Free energy of the spin-½ Heisenberg model on the edge-decorated honeycomb lattice with two types of bond at T = 4

The infinite edge-decorated honeycomb lattice has sites A to E in each cell (x,y). With a bare letter meaning cell 0, the bonds of type 1 are the translates of A–B, A–C, B–D(−1,0) and C–D; those of type 2 are the translates of A–E(0,−1) and D–E. Each site has Pauli matrices σ = (X, Y, Z), and H is the sum of σᵢ·σⱼ over bonds of type 1 and −(1/2) σᵢ·σⱼ over bonds of type 2. Bound f = −T ln tr e^(−H/T) per site.

Bounds are rounded outwards (lower ones down, upper ones up). Gaps and their scale Δ come from the printed numbers, and Δ is rounded up.

Cover the lattice with copies of a tile of N sites. The product of their Gibbs states gives Nf ≤ −T ln tr e^(−H_tile/T) + ⟨cut bonds⟩ (Gibbs–Bogoliubov). For a lower bound, put bonds related by H's symmetries in one class, and divide each coupling in the tile by the share of its class that the tiles keep. H is then the mean of that tiling's symmetric images, and as f is concave in H, Nf is at least the scaled tile's free energy.

The tile 1 = A, 2 = B, 3 = C, 4 = D, 5 = E has these levels.
total spin 1/2: −6.633, −2.991, −0.632, 0.351, 2.405
total spin 3/2: the characteristic polynomial has the factor 16E⁴ − 312E² + 48E + 565, and the levels are −4.274, −1.329, 1.524, 4.080
total spin 5/2: 5/2
With them unrounded, the trace is 2e^(1.66) + 4e^(1.07) + 2e^(0.75) + 4e^(0.33) + 2e^(0.16) + … ≈ 44.603, and the cut bonds average zero, so f ≤ −3.0382. Scaling 1–2, 1–3, 3–4 by 4/3 and 4–5 by 2 makes the trace 2e^(2.26) + 4e^(1.50) + 2e^(0.90) + 4e^(0.51) + 2e^(0.13) + … ≈ 59.96, so f ≥ −3.2750.

These are the bounds from the tiles found to keep the most squared coupling, with times that leave out that search.
N | bonds kept | f ≥ | f ≤ | time
5 | 4 of 6 | −3.2750 | −3.0382 | 0.02 s
10 | 9 of 12 | −3.2069 | −3.0768 | 0.2 s

Now order the sites by y, then x, then letter. Give each a shield, a few earlier sites, and let h be its bonds to earlier sites. By strong subadditivity, f is at least the mean over sites of ⟨h⟩ − T[S(site and shield) − S(shield)]. Each term alone is at least −T ln λmax(R), where R is e^(−h/T) traced over the site.
A has the earlier neighbour E(0,−1), and R = 2.043. Its shield then grows by D(−1,0), E(1,−1), E(2,−1), E(−1,0), E(3,−1).
B has the earlier neighbours A, D(−1,0), and R has eigenvalues 2.000, 2.621 (×3).
C has the earlier neighbour A, and R = 2.227. Its shield then grows by E(1,−1), E(2,−1), E(−1,0), E(3,−1), E(−2,0).
D has the earlier neighbour C, and R = 2.227. Its shield then grows by E(1,−1), E(2,−1), E(−1,0), E(3,−1), E(−2,0).
E has the earlier neighbour D, and R = 2.043. Its shield then grows by E(−1,0), E(−2,0), E(2,−1), E(1,−1), E(−3,0).
So −(4/5) ln(2.043 × 2.621 × 2.227 × 2.227 × 2.043) gives f ≥ −3.20. The Markov entropy decomposition instead minimizes that mean over density matrices that agree wherever their images under H's symmetries overlap, with shields grown to k sites. Its gap to the best tiling's f ≤ −3.0768 is given relative to Δ = 0.374, the most that the best lower bound lets f lie below −T ln 2.
k | unknown averages | f ≥ | gap/Δ | time
1 | 3 | −3.1921 | 31% | 0.2 s
2 | 7 | −3.1460 | 19% | 0.1 s
3 | 27 | −3.1460 | 19% | 0.2 s
4 | 83 | −3.1460 | 19% | 0.3 s
5 | 318 | −3.1459 | 18% | 1 s
6 | 1085 | −3.1459 | 18% | 11 s

These are some uncertified averages in the density matrices that attain those bounds, with a dash where none of them holds the sites.
average | k = 1 | k = 2 | k = 6
⟨XX⟩ on A, B | −0.330 | −0.292 | −0.292
⟨XX⟩ on A, E(0,−1) | 0.109 | 0.109 | 0.109
⟨ZZ⟩ on A, D(−1,0) | 0.333 | 0.065 | 0.065
⟨ZZ⟩ on E(0,−1), D(−1,0) | – | 0.008 | 0.008
⟨ZZ⟩ on C, E(1,−1) | – | −0.004 | −0.002
⟨ZZ⟩ on A, E(1,−1) | – | 0.008 | 0.0005
⟨ZZ⟩ on E, E(−1,0) | – | 0.001 | 0.0001

For comparison, the high-temperature series −T ln 2 − (27/20)T⁻¹ − (3/4)T⁻² + (39/32)T⁻³ is no bound. It is set beside the bounds on f here.
T | k = 4 ≥ | tiles ≤ | series
16 | −11.178 | −11.163 | −11.177
8 | −5.725 | −5.694 | −5.723
4 | −3.146 | −3.076 | −3.138
2 | −2.134 | −1.960 | −2.096
1 | −1.884 | −1.579 | −1.574